Young-diagram inequalities for the SU(3) chain of linked triangles

For each n ∈ ℤ, the sites aₙ, bₙ and cₙ have three states (colours), P swaps two sites, and

H = Σₙ [2 [P(aₙ, bₙ) + P(bₙ, cₙ) + P(aₙ, cₙ)] + 3 P(cₙ, aₙ₊₁)].

Bound the ground-state energy per cell, e, in exact rationals.

Bounds and percentage ranges are rounded outwards (lower ends down, upper ends up), but values after ≈ are rounded to the nearest. The gap and percentages come from the printed bounds.

Averaged over n, let x = ⟨P(aₙ, bₙ) + P(bₙ, cₙ)⟩/2, y = ⟨P(aₙ, cₙ)⟩ and z = ⟨P(cₙ, aₙ₊₁)⟩, so that e = 4x + 2y + 3z. A block here is two groups of sites, with one coupling inside each and one between them. The sum P(A) of all swaps in a group equals Σ(column − row) over the boxes of its Young diagram, which has at most three rows and is written by row lengths. The swaps across are P(A; B) = P(A ∪ B) − P(A) − P(B), and α⊗β → γ gives the diagrams of A, B and A ∪ B. A block's lowest level, averaged over its images under the lattice's symmetries, is a linear inequality on the means, and a linear program combines these.

Single bonds give x ≥ −1, y ≥ −1 and z ≥ −1, so e ≥ −4 − 2 − 3 = −9. Such blocks of three gain nothing in x, y and z alone.

Blocks of up to four sites:
- 2P(a₁, c₁; b₁) − P(a₁, c₁) is least for [11]⊗[1] → [111], at 2(−3 + 1) − (−1) = −3, tied with [2]⊗[1] → [21], so 4x − y ≥ −3.
- P(a₁, b₁, a₂; c₁) is least for [21]⊗[1] → [211], at −2 − 0 = −2, so x + y + z ≥ −2 (the last optimum had −3).
Then e = (2/5)(4x − y) + (12/5)(x + y + z) + (3/5)z ≥ −6/5 − 24/5 − 3/5 = −33/5 = −6.6. An optimal point is x = −4/5, y = −1/5, z = −1. Such blocks of five or six gain nothing in x, y and z alone.

Bring in the uncoupled p = ⟨P(bₙ, aₙ₊₁) + P(cₙ, bₙ₊₁)⟩/2, which must cancel in the end:
- P(a₁, a₂; b₁, c₁) is least for [11]⊗[2] → [211], at −2 + 1 − 1 = −2, tied with [2]⊗[11] → [211] and [2]⊗[2] → [22], so x + y + z + p ≥ −2.
- 2P(b₁, a₂; c₁) − P(b₁, a₂) is least for [11]⊗[1] → [111], at 2(−3 + 1) − (−1) = −3, tied with [2]⊗[1] → [21], so 2x + 2z − p ≥ −3.
Then e = (1/4)(4x − y) + (15/8)(x + y + z) + (3/8)(x + y + z + p) + (3/8)(2x + 2z − p) ≥ −3/4 − 15/4 − 3/4 − 9/8 = −51/8 = −6.375. An optimal point is x = −7/8, y = −1/2, z = −5/8, p = 0.

Bring in the uncoupled q = ⟨P(aₙ, aₙ₊₁) + P(cₙ, cₙ₊₁)⟩/2, which must cancel in the end:
- 3P(a₁, b₁, a₂; c₁) − P(a₁, b₁, a₂) is least for [21]⊗[1] → [211], at 3(−2 − 0) − 0 = −6, tied with [3]⊗[1] → [31], so 2x + 3y + 3z − p − q ≥ −6.
- 3P(a₂, b₂, c₂; c₁, a₃) + 5P(a₂, b₂, c₂) is least for [111]⊗[11] → [221], at 3(−2 + 3 + 1) + 5×(−3) = −9, tied with [111]⊗[2] → [311] and [21]⊗[2] → [221], so 10x + 5y + 6z + 6p + 6q ≥ −9.
- 2P(a₁, a₂; c₁) − P(a₁, a₂) is least for [11]⊗[1] → [111], at 2(−3 + 1) − (−1) = −3, tied with [2]⊗[1] → [21], so 2y + 2z − q ≥ −3.
Then e = (13/35)(4x − y) + (3/7)(2x + 3y + 3z − p − q) + (4/35)(10x + 5y + 6z + 6p + 6q) + (9/35)(2x + 2z − p) + (9/35)(2y + 2z − q) ≥ −39/35 − 18/7 − 36/35 − 27/35 − 27/35 = −219/35 ≈ −6.2571. An optimal point is x = −31/35, y = −19/35, z = −19/35, p = 1/7, q = 29/35.

All two-group blocks of up to six among seven consecutive sites (ordered a₁, b₁, c₁, a₂, …), with 12 unknowns, stay at −219/35. The uncoupled p and q were picked with hindsight, by trying subsets of the means in this program's certificate.

From above, take products of antisymmetrized blocks. A swap is −1 inside one, and between blocks its mean is the chance of equal colours. Periods of 1, 2, 3 and 4 cells were searched.
- Single sites, repeated every cell: give colour 1 to a₁, colour 2 to b₁ and colour 3 to c₁. Then x = 0, y = 0 and z = 0, so e ≤ 0.
- Pairs, repeated every two cells: antisymmetrize a₁b₁ in colours {1, 2}, c₁a₂ in colours {1, 3} and b₂c₂ in colours {2, 3}. Then x = (−2×1 + 2×1/4)/4 = −3/8, y = 1/4 and z = (−1 + 1/4)/2 = −3/8, so e ≤ −17/8 = −2.125.
- Up to three sites, repeated every cell: antisymmetrize a₁b₁c₁ in a singlet. Then x = −1, y = −1 and z = 1/3, so e ≤ −5.

Numerically, weighted clusters of 9 sites certify e ≥ −5.801 (0.6 s for the best cluster tried), and a matrix-product state of bond dimension 32 certifies e ≤ −5.767 (2 s). The gap between the rational bounds −219/35 and −5 is 1.26, about 14% of the best upper bound's depth below the infinite-temperature energy of 3. By the numerical bounds, the rational lower bound's own error is 36 to 39% of that gap.

The matrix-product state has x = −0.8929, y = −0.7889, z = −0.2061, p = 0.4787 and q = 0.4873 (uncertified). Its excess over −219/35 is the sum of each inequality's slack times its multiplier:

inequality | slack | multiplier | product
4x − y ≥ −3 | 0.2173 | 13/35 | 0.0807
2x + 3y + 3z − p − q ≥ −6 | 0.2632 | 3/7 | 0.1128
10x + 5y + 6z + 6p + 6q ≥ −9 | 0.6859 | 4/35 | 0.0784
2x + 2z − p ≥ −3 | 0.3233 | 9/35 | 0.0831
2y + 2z − q ≥ −3 | 0.5227 | 9/35 | 0.1344

These products, from the rounded means, add up to 0.4894.

With coupling J on the z bonds, e = 4x + 2y + Jz. Leaving out the uncoupled pairs, the inequalities above give:

J | optimal x, y, z | e ≥
0 to 12/5 | −1, −1, 0 | −6
12/5 to 8 | −4/5, −1/5, −1 | −18/5 − J